Lattice gas on the strained honeycomb lattice, with V₁, V₂, V₃, V₄ and V₄′

The infinite strained honeycomb lattice has sites (0,0), (0,2), repeated with periods (1,3) and (−1,3), with metric R² = 4x² + y². Each site has an occupation n = 0 or 1, and H = Σ V nᵢnⱼ, counting each pair once, with couplings labelled by symmetry class.

class | R² | example | pairs per site
1 | 4 | (0,0) to (0,2) | 1/2
2 | 5 | (1,−1) to (0,0) | 1
3 | 13 | (0,0) to (1,3) | 2
4 | 16 | (0,0) to (2,0) | 1
4′ | 16 | (0,−4) to (0,0) | 1/2

Bound the least energy per site E₀ at each density θ from 0 to 1/2, for (V₁, V₂, V₃, V₄, V₄′) = (8, 5, 5, 1, 2), (4, 3, 1, 1, 1), (5, 4, 4, 3, 2) and (12, 9, −1, 4, −4).

With spatial averages θ = ⟨n⟩ and P = ⟨nᵢnⱼ⟩, the energy per site is E = (1/2)V₁P₁ + V₂P₂ + 2V₃P₃ + V₄P₄ + (1/2)V₄′P₄′. An inequality that holds in every state of a small cluster can be averaged over all the cluster's symmetry images. That makes it a linear constraint on these moments in any configuration, periodic or not. Below, a, b, c, … are the values on a cluster's sites, in order, and brackets give the classes of their pairs. Coexisting domains of two structures attain the chord between their points (θ, E). Kanamori's method proves a chord to be E₀ by writing E minus the chord as a sum of nonnegative terms.

For (8, 5, 5, 1, 2), E = 4P₁ + 5P₂ + 10P₃ + P₄ + P₄′. A search of periodic cells suggests these structures, with moments (θ, P₁, P₂, P₃, P₄, P₄′):
I: the empty lattice; (0, 0, 0, 0, 0, 0); E = 0
II: particles only where 3x + 2y ≡ 0, 10 mod 12 (8-site cell); (1/4, 0, 0, 0, 0, 0); E = 0
III: particles only where y ≡ 0, 5 mod 9 (6-site cell); (1/3, 0, 0, 0, 1/3, 1/3); E = 2/3
IV: particles only where y ≡ 0, 5 mod 6 (4-site cell); (1/2, 0, 1/2, 0, 1/2, 0); E = 3

Chord I–II is exact, as E = 4P₁ + 5P₂ + 10P₃ + P₄ + P₄′ ≥ 0.
On the 4-site cluster a (1,−1), b (0,0), c (0,2), d (1,3) [bc in class 1; ab, cd in 2; ac, bd in 3; ad in 4′], the integer N = a+b+c+d has ⟨N⟩ = 4θ and ⟨N²⟩ = 4θ + 2P₁ + 4P₂ + 4P₃ + 2P₄′, so (N−1)(N−2) ≥ 0 gives L₁ = 1 − 4θ + P₁ + 2P₂ + 2P₃ + P₄′ ≥ 0.
On the 4-site cluster a (−1,−1), b (1,−1), c (0,0), d (0,2) [cd in 1; ac, bc in 2; ad, bd in 3; ab in 4], N = a+b+c+d has ⟨N⟩ = 4θ and ⟨N²⟩ = 4θ + 2P₁ + 4P₂ + 4P₃ + 2P₄, so (N−1)(N−2) ≥ 0 gives L₂ = 1 − 4θ + P₁ + 2P₂ + 2P₃ + P₄ ≥ 0.
Chord II–III is exact, as E − (8θ − 2) = L₁ + L₂ + 2P₁ + P₂ + 6P₃ ≥ 0.
On (1,−1), (0,0), (0,2) [bc in 1; ab in 2; ac in 3], (a+b+c−1)(a+b+c−2) ≥ 0 gives L₃ = 1 − 3θ + P₁ + P₂ + P₃ ≥ 0.
On a (1,−3), b (1,−1), c (0,0), d (2,0), e (1,3), add these lines, whose means follow the arrows:
  −(a + c + d) → −3θ
  ab → P₁
  ac + ad + ce + de → 4P₃
  cd → P₄
  −be → −P₄′
Over 2⁵ states the least sum is −1, so L₄ = 1 − 3θ + P₁ + 4P₃ + P₄ − P₄′ ≥ 0.
Chord III–IV is exact, as E − (14θ − 4) = 2L₁ + L₃ + L₄ + P₃ ≥ 0.

So at chemical potential μ the ground state has θ = 1/4 for 0 < μ < 8 and θ = 1/3 for 8 < μ < 14. A linear program at fixed θ also bounds E₀, starting from the range that the one-site moment leaves each term alone (Fréchet's inequalities). The table gives its bound at the θ of II, III and IV as larger clusters are admitted, and the worst gap there, relative to the 9/4 by which IV beats a random arrangement with the same θ, which has E = 21/4.

θ | 1/4 | 1/3 | 1/2 | gap
each term alone (Fréchet) | 0 | 0 | 0 | 133%
plus L on ≤ 3 sites | 0 | 0 | 2 | 44%
plus L on ≤ 4 sites | 0 | 2/3 | 5/2 | 22%
plus L on ≤ 5 sites | 0 | 2/3 | 3 | 0

For (4, 3, 1, 1, 1), E = 2P₁ + 3P₂ + 2P₃ + P₄ + (1/2)P₄′. The candidates are:
I: θ = 0, E = 0
II: θ = 1/4, E = 0
V: particles only where 3x − y ≡ 0, 1 mod 9 (6-site cell); (1/3, 0, 0, 1/6, 0, 0); E = 1/3
VI: particles only where 3x + 2y ≡ 0, 1, 3, 10 mod 12 (8-site cell); (1/2, 0, 1/4, 1/4, 0, 0); E = 5/4

Chord I–II is exact, as E = 2P₁ + 3P₂ + 2P₃ + P₄ + (1/2)P₄′ ≥ 0.
Chord II–V is exact, as E − (4θ − 1) = (1/2)L₁ + (1/2)L₂ + P₁ + P₂ + (1/2)P₄ ≥ 0.
On (1,−1), (0,0), (2,0) [ab, ac in 2; bc in 4], (a+b+c−1)(a+b+c−2) ≥ 0 gives L₅ = 1 − 3θ + 2P₂ + P₄ ≥ 0.
Chord V–VI is exact, as E − ((11/2)θ − 3/2) = (1/2)L₁ + (1/2)L₂ + (1/2)L₅ + P₁ ≥ 0.
So θ = 1/4 for 0 < μ < 4 and θ = 1/3 for 4 < μ < 11/2. At θ = 1/2 the linear program's bound, with Fréchet's inequalities always kept, drops from 5/4 to 1 without L₅. No other single L matters there.

For (5, 4, 4, 3, 2), E = (5/2)P₁ + 4P₂ + 8P₃ + 3P₄ + P₄′. The candidates are:
I: θ = 0, E = 0
II: θ = 1/4, E = 0
VII: particles only where x + y ≡ 0 mod 3 (6-site cell); (1/3, 0, 1/6, 0, 0, 0); E = 2/3
VI: θ = 1/2, E = 3

Chord I–II is exact, as E = (5/2)P₁ + 4P₂ + 8P₃ + 3P₄ + P₄′ ≥ 0.
Chord II–VII is exact, as E − (8θ − 2) = L₁ + L₂ + (1/2)P₁ + 4P₃ + 2P₄ ≥ 0.
On (0,0), (2,0), (1,3) [ac, bc in 3; ab in 4], (a+b+c−1)(a+b+c−2) ≥ 0 gives L₆ = 1 − 3θ + 2P₃ + P₄ ≥ 0.
Chord VII–VI is exact, as E − (14θ − 4) = L₁ + L₂ + 2L₆ + (1/2)P₁ ≥ 0.
So θ = 1/4 for 0 < μ < 8 and θ = 1/3 for 8 < μ < 14. At θ = 1/2 the linear program's bound drops from 3 to 11/4 without L₁ and 9/4 without L₆. No other single L matters there.

For (12, 9, −1, 4, −4), E = 6P₁ + 9P₂ − 2P₃ + 4P₄ − 2P₄′. The candidates are:
I: θ = 0, E = 0
VIII: particles only at (0,0), (2,2), with periods (2,6), (−2,6) (8-site cell); (1/4, 0, 0, 0, 0, 1/4); E = −1/2
V: θ = 1/3, E = −1/3
IX: particles only where 3x − 7y ≡ 0, 6, 22, 28, 30, 46 mod 48 (16-site cell); (3/8, 0, 0, 3/16, 1/8, 1/8); E = −1/8
X: particles only where x + y ≡ 0 mod 4 (4-site cell); (1/2, 0, 1/4, 1/4, 0, 1/2); E = 3/4

On a (1,−1), b (0,0), c (2,0), d (1,3) [ab, ac in 2; bd, cd in 3; bc in 4; ad in 4′], N = a+b+c−d has ⟨N⟩ = 2θ and ⟨N²⟩ = 4θ + 4P₂ − 4P₃ + 2P₄ − 2P₄′, so N(N−1) ≥ 0 gives L₇ = θ + 2P₂ − 2P₃ + P₄ − P₄′ ≥ 0.
Chord I–VIII is exact, as E + 2θ = 2L₇ + 6P₁ + 5P₂ + 2P₃ + 2P₄ ≥ 0.
Chord VIII–V is exact, as E − (2θ − 1) = L₂ + 2L₇ + 5P₁ + 3P₂ + P₄ ≥ 0.
Chord V–IX is exact, as E − (5θ − 2) = L₂ + L₅ + 2L₇ + 5P₁ + P₂ ≥ 0.
On a (0,−4), b (−1,−3), c (1,−3), d (−1,−1), e (1,−1), f (−2,0), g (0,0), k (2,0), l (0,2), m (−1,3), o (1,3), add:
  −(b + c + d + e + f + g + k + l) → −8θ
  bd + ce + gl → 3P₁
  2(df + ek) + ab + ac + dg + eg + lm + lo → 10P₂
  bf + ck − (fm + ko) → 0, in class 3
  fg + gk + mo → 3P₄
  −(ag + dm + eo) → −3P₄′
Over 2¹¹ states the least sum is −3, so L₈ = 3 − 8θ + 3P₁ + 10P₂ + 3P₄ − 3P₄′ ≥ 0.
Chord IX–X is exact, as E − (7θ − 11/4) = (1/4)L₂ + (7/4)L₅ + (5/4)L₇ + (1/4)L₈ + 5P₁ ≥ 0.
So θ = 1/4 for −2 < μ < 2, θ = 1/3 for 2 < μ < 5 and θ = 3/8 for 5 < μ < 7. At θ = 1/2 the linear program's bound drops from 3/4 to 3/8 without L₅ and 1/4 without L₇. No other single L matters there.

The searches whose results were kept took 0.9 s.